Ground-state bootstrap of a triangle of quartic oscillators with a tail

On the whole of ℝ⁴, with ħ = 1, H = 0.5p_x² + 0.5p_y² + 0.125p_z² + 0.5p_w² + V and
  V = 0.5(x² + y² + z² + w²) + (x⁴ + y⁴ + z⁴ + w⁴) + 0.5[(x − y)² + (x − z)² + (z − w)²] + 0.25y²z².
Bound the ground energy E₀ on both sides.

Bounds, including derived ones, are rounded outwards (lower ones down, upper ones up). Widths and growth factors come from the printed numbers.

Expanded, V = x⁴ + y⁴ + 0.25y²z² + z⁴ + w⁴ + 1.5x² − xy − xz + y² + 1.5z² − zw + w². The ground state is invariant under (x, y, z, w) → (−x, −y, −z, −w). The partial derivatives of V are
  V_x = 4x³ + 3x − y − z
  V_y = 4y³ + 0.5yz² − x + 2y
  V_z = 0.5y²z + 4z³ − x + 3z − w
  V_w = 4w³ − z + 2w
Stationarity, ⟨[H, O]⟩ = 0, gives
  O = xp_x: ⟨p_x²⟩ = 4⟨x⁴⟩ + 3⟨x²⟩ − ⟨xy⟩ − ⟨xz⟩
  O = yp_y: ⟨p_y²⟩ = 4⟨y⁴⟩ + 0.5⟨y²z²⟩ − ⟨xy⟩ + 2⟨y²⟩
  O = zp_z: ⟨p_z²⟩ = 2⟨y²z²⟩ + 16⟨z⁴⟩ − 4⟨xz⟩ + 12⟨z²⟩ − 4⟨zw⟩
  O = wp_w: ⟨p_w²⟩ = 4⟨w⁴⟩ − ⟨zw⟩ + 2⟨w²⟩
  O = xp_y − yp_x: −4⟨x³y⟩ + 4⟨xy³⟩ + 0.5⟨xyz²⟩ − ⟨x²⟩ − ⟨xy⟩ + ⟨y²⟩ + ⟨yz⟩ = 0
  O = 0.25xp_z − zp_x: −4⟨x³z⟩ + 0.125⟨xy²z⟩ + ⟨xz³⟩ − 0.25⟨x²⟩ − 2.25⟨xz⟩ − 0.25⟨xw⟩ + ⟨yz⟩ + ⟨z²⟩ = 0
So E₀ = ⟨ε⟩, with ε = 3x⁴ + 3y⁴ + 0.75y²z² + 3z⁴ + 3w⁴ + 3x² − 2xy − 2xz + 2y² + 3z² − 2zw + 2w².

Every state has ⟨O†O⟩ ≥ 0, and the ground state also has ⟨O†[H, O]⟩ ≥ 0, as O cannot lower its energy. For O = ∂_x + W, with a polynomial W, these are ⟨P⟩ ≥ 0 and ⟨N⟩ ≥ 0, where
  P = xV_x + W² − W_x, N = ½V_xx − 2WV_x + 0.5W_x² + 0.5W_y² + 0.125W_z² + 0.5W_w², and likewise in the other variables, with their own ⟨p²⟩ from above as the first term of P.

From below:
  O = ∂_x + 2x − 0.3y − 0.3z: P₁ = 4x⁴ + 7x² − 2.2xy − 2.2xz + 0.09y² + 0.18yz + 0.09z² − 2
  O = ∂_y − 0.3x + 1.8y: P₂ = 4y⁴ + 0.5y²z² + 0.09x² − 2.08xy + 5.24y² − 1.8
  O = ∂_z − 0.3x + 3.7z − 0.4w: P₃ = 2y²z² + 16z⁴ + 0.09x² − 6.22xz + 0.24xw + 25.69z² − 6.96zw + 0.16w² − 3.7
  O = ∂_w − 0.4z + 1.8w: P₄ = 4w⁴ + 0.16z² − 2.44zw + 5.24w² − 1.8
  ε − 0.5P₁ − 0.5P₂ − 0.125P₃ − 0.5P₄ = x⁴ + y⁴ + 0.25y²z² + z⁴ + w⁴ − 0.55625x² + 0.14xy − 0.1225xz − 0.03xw − 0.665y² − 0.09yz − 0.33625z² + 0.09zw − 0.64w² + 3.2625
This is 2.88 plus a sum of squares, whose exact Gram matrix has size 10.
Hence E₀ ≥ 2.88.

From above:
  O = ∂_x + 2.65x + 0.043y − 0.22z − 0.072w: N₅ = −21.2x⁴ − 0.344x³y + 1.76x³z + 0.576x³w − 9.9x² + 5.042xy + 6.62xz + 0.432xw + 0.086y² − 0.354yz − 0.144yw − 0.44z² − 0.144zw + 5.0208165
  O = ∂_y + 0.043x + 2.59y − 0.006z − 0.018w: N₆ = −0.344xy³ − 0.043xyz² − 20.72y⁴ + 0.048y³z + 0.144y³w − 2.59y²z² + 0.006yz³ + 0.018yz²w + 0.086x² + 5.008xy − 0.012xz − 0.036xw − 4.36y² + 0.024yz + 0.072yw + 0.25z² + 4.355141
  O = ∂_z − 0.22x − 0.006y + 4.55z − 0.211w: N₇ = 0.22xy²z + 1.76xz³ + 0.006y³z − 4.55y²z² + 0.211y²zw + 0.048yz³ − 36.4z⁴ + 1.688z³w − 0.44x² − 0.012xy + 10.42xz − 0.862xw + 0.25y² + 0.036yz − 0.012yw − 21.3z² + 10.366zw − 0.422w² + 4.134291
  O = ∂_w − 0.072x − 0.018y − 0.211z + 2.55w: N₈ = 0.576xw³ + 0.144yw³ + 1.688zw³ − 20.4w⁴ − 0.144xz + 0.288xw − 0.036yz + 0.072yw − 0.422z² + 5.944zw − 4.2w² + 4.259569125
  −ε − 0.22N₅ − 0.21N₆ − 0.13N₇ − 0.23N₈ = 1.664x⁴ + 0.07568x³y − 0.3872x³z − 0.12672x³w + 0.07224xy³ − 0.0286xy²z + 0.00903xyz² − 0.2288xz³ − 0.13248xw³ + 1.3512y⁴ − 0.01086y³z − 0.03024y³w + 0.3854y²z² − 0.02743y²zw − 0.0075yz³ − 0.00378yz²w − 0.03312yw³ + 1.732z⁴ − 0.21944z³w − 0.38824zw³ + 1.692w⁴ − 0.78286x² − 0.15936xy − 0.77536xz − 0.04166xw − 1.13582y² + 0.07644yz + 0.00156yw − 0.08964z² − 0.68302zw − 0.97914w² − 3.53631796875
This is −4.57 plus a sum of squares, whose exact Gram matrix has size 11.
Hence E₀ ≤ 4.57.

Give weight 1 to x, y, z and w and weight 2 to each momentum. Both conditions, for all O up to a total weight, and stationarity, for products of two such O, form a semidefinite program in the moments. Its least and greatest ⟨H⟩ bound E₀, and its duals are checked exactly. The width between the bounds is relative to the zero-point energy, E₀ − min V ≈ 3.35.

constraints | free moments | lower | upper | width | seconds
⟨V⟩ with position moments only | 45 | 0 | none | — | 0.05
weight 2, without ⟨O†[H, O]⟩ ≥ 0 | 39 | 2.96 | none | — | 0.06
weight 2 (19 operators) | 39 | 2.96 | 3.99 | 0.31 | 0.1
weight 3 (55 operators) | 143 | 3.3503 | 3.380 | 0.0089 | 3

Trial states give E₀ ≤ 3.381 (Hartree product) and E₀ ≤ 3.3523 (15 oscillator states a variable). The bootstrap's upper bound passes the first at weight 3.

With constraints left out at weight 3, each bound's distance from the opposite end of the best interval, [3.3503, 3.3523], grows by the factor in brackets:

restriction | lower | upper
momenta appear in no product | 3.3455 (×3.4) | 3.90 (×19)
no O above weight 2 mixes variables | 3.341 (×5.7) | 3.384 (×1.1)
no O of weight 3 acts on x | 3.24 (×56) | 3.54 (×6.4)
no O of weight 3 acts on y | 3.22 (×66) | 3.58 (×7.7)
no O of weight 3 acts on w | 3.22 (×66) | 3.57 (×7.4)

The same constraints bound other means. The further columns are uncertified.

mean of | certified at weight 3 | a loose optimum at weight 2, without ⟨O†[H, O]⟩ ≥ 0 | Hartree product state
x² | [0.2166, 0.2208] | 0.2616 | 0.22
y² | [0.2308, 0.2367] | 0.29 | 0.23
z² | [0.1216, 0.1234] | 0.14 | 0.12
w² | [0.2317, 0.2375] | 0.29 | 0.23
xy | [0.0209, 0.0248] | 0.040 | 0 within 10⁻⁴
zw | [0.0168, 0.0194] | 0.030 | 0 within 10⁻⁴
yw | [−0.0019, 0.0029] | 0.0018 | 0 within 10⁻⁴
x⁴ | [0.1358, 0.1412] | 0.06842 | 0.13
p_x² | [1.165, 1.178] | 0.99 | 1.17

The loose optimum has ⟨x⁴⟩/⟨x²⟩² = 1.00, as if |x| took a single value, while the true ratio is in [2.78, 3.01]. The variance of w is at least 0.231, so the dipole sum rule makes its polarizability at least 4 × 0.231² ≥ 0.213. The harmonic approximation min V + ½Σω, with min V ≈ 0 and ω ≈ 0.68, 1.20, 1.47, 1.92, gives 2.635, which is provably too low.